E⊗e Jahn–Teller model with spin–orbit splitting: lowest level of a sector

A doublet (σz = ±1, σ₊ = σ₋† = |↑⟩⟨↓|) couples to the two circular components a and b of an untruncated vibration. In units of a's quantum,
H = a†a + b†b + 2.5σz + 0.6(aσ₊ + a†σ₋) + 0.6(b†σ₊ + bσ₋).
Enclose the lowest energy E among the states that H connects to |0,1,↓⟩ (no quanta in a, one in b).

Bounds are rounded outwards (lower ones down, upper ones up). Gaps, misses and percentage errors come from the printed numbers.

aσ₊ annihilates |0,1,↓⟩, and b†σ₊ and a†σ₋ alternately generate |0,1,↓⟩, |0,2,↑⟩, |1,2,↓⟩, |1,3,↑⟩, |2,3,↓⟩, …. In this chain d(n) = ⟨n|H|n⟩ and β(n) = ⟨n−1|H|n⟩², counting sites from 0.
|j,j+1,↓⟩: d(2j) = j + (j+1) − 2.5 = 2j − 1.5, β(2j) = 0.36j.
|j,j+2,↑⟩: d(2j+1) = j + (j+2) + 2.5 = 2j + 4.5, β(2j+1) = 0.36(j+2).
Thus d = −1.5, 4.5, 0.5, 6.5, 2.5, 8.5, 4.5, 10.5, … and β = 0, 0.72, 0.36, 1.08, 0.72, 1.44, 1.08, 1.8, ….

For any weight q > 0, a link can lower the energy by at most qψ(n)² + (β/q)ψ(n−1)², by a completed square. So H ≥ diag R, with R(n) = d(n) − q(n) − β(n+1)/q(n+1) and q(0) = 0. The weights q(2j) = 2j and q(2j+1) = 2(j+2) give
R(2j) = 2j − 1.5 − 2j − 0.18 = −1.68,
R(2j+1) = 2j + 4.5 − 2(j+2) − 0.18 = 0.32.
So R = −1.68, 0.32, −1.68, 0.32, −1.68, … and E ≥ R(0) = −1.68.

Now keep sites 0 to 3 exact. For the tail, q(2j) = 1.6j and q(2j+1) = 1.6(j+2) give
R(2j) = 2j − 1.5 − 1.6j − 0.225 = 0.4j − 1.725,
R(2j+1) = 2j + 4.5 − 1.6(j+2) − 0.225 = 0.4j + 1.075.
Beyond site 3, R(n) ≥ R(4) = −0.925 ≥ x = −1.6214, so there the pivots of H − x, eliminated inwards by p(n) = d(n) − x − β(n+1)/p(n+1), are at least q(n). From q(4) = 3.2, rounding down:
p(3): 8.1214 − 0.72/3.2 → 7.8964
p(2): 2.1214 − 1.08/7.8964 → 1.9846
p(1): 6.1214 − 0.36/1.9846 → 5.94
p(0): 0.1214 − 0.72/5.94 → 0.0001
All are positive, so E ≥ −1.6214. The state ψ = (200, −29, 9, −1) has Σψ² = 40923 and Σdψ² = −60000 + 3784.5 + 40.5 + 6.5 = −56168.5, and the links subtract 2(5800√0.72 + 261√0.36 + 9√1.08) ≥ 10174.8, so ⟨H⟩ ≤ (−56168.5 − 10174.8)/40923 ≤ −1.6211.

The coupling lowers the level by S = d(0) − E ≈ 0.121. Each row is a separate certificate, whose pivots keep more digits than the worked ones.
last site kept | lower (pivots) | upper (chain cut there) | gap/S | time
1 | −1.6221 | −1.6176 | 0.037 | 3 ms
2 | −1.62139 | −1.62098 | 0.0034 | 3 ms
3 | −1.6212162 | −1.6212092 | 5.8e-5 | 3 ms
4 | −1.62121484 | −1.62121452 | 2.6e-6 | 3 ms
5 | −1.6212147236 | −1.6212147189 | 3.9e-8 | 3 ms

The bound −1.68 misses by 49% of S, of which 68% is ⟨R⟩ − R(0) and 32% the dropped squares. Uncertified, ⟨a†a⟩ ≈ 0.00186, ⟨b†b⟩ ≈ 1.02 and ⟨σz⟩ ≈ −0.960.

Second-order perturbation theory about site 0 gives −1.5 − 0.72/6 ≈ −1.6200, which is too high by 1.0% of S. Fourth order adds (0.72/6²)(0.72/6 − 0.36/2) ≈ −0.0012, and the sum, −1.6212, is too high by 0.012% of S.

With the couplings scaled by λ, new round weights, and the miss and S taken from each row's upper bound:
λ | bound from the least R | E | its miss/S
0.25 | −1.51125 | [−1.50751, −1.50750] | 50%
0.5 | −1.5450 | [−1.5301, −1.5300] | 50%
1.5 | −1.905 | [−1.777, −1.776] | 47%
2 | −2.220 | [−2.001, −2.000] | 44%
3 | −3.120 | [−2.686, −2.685] | 37%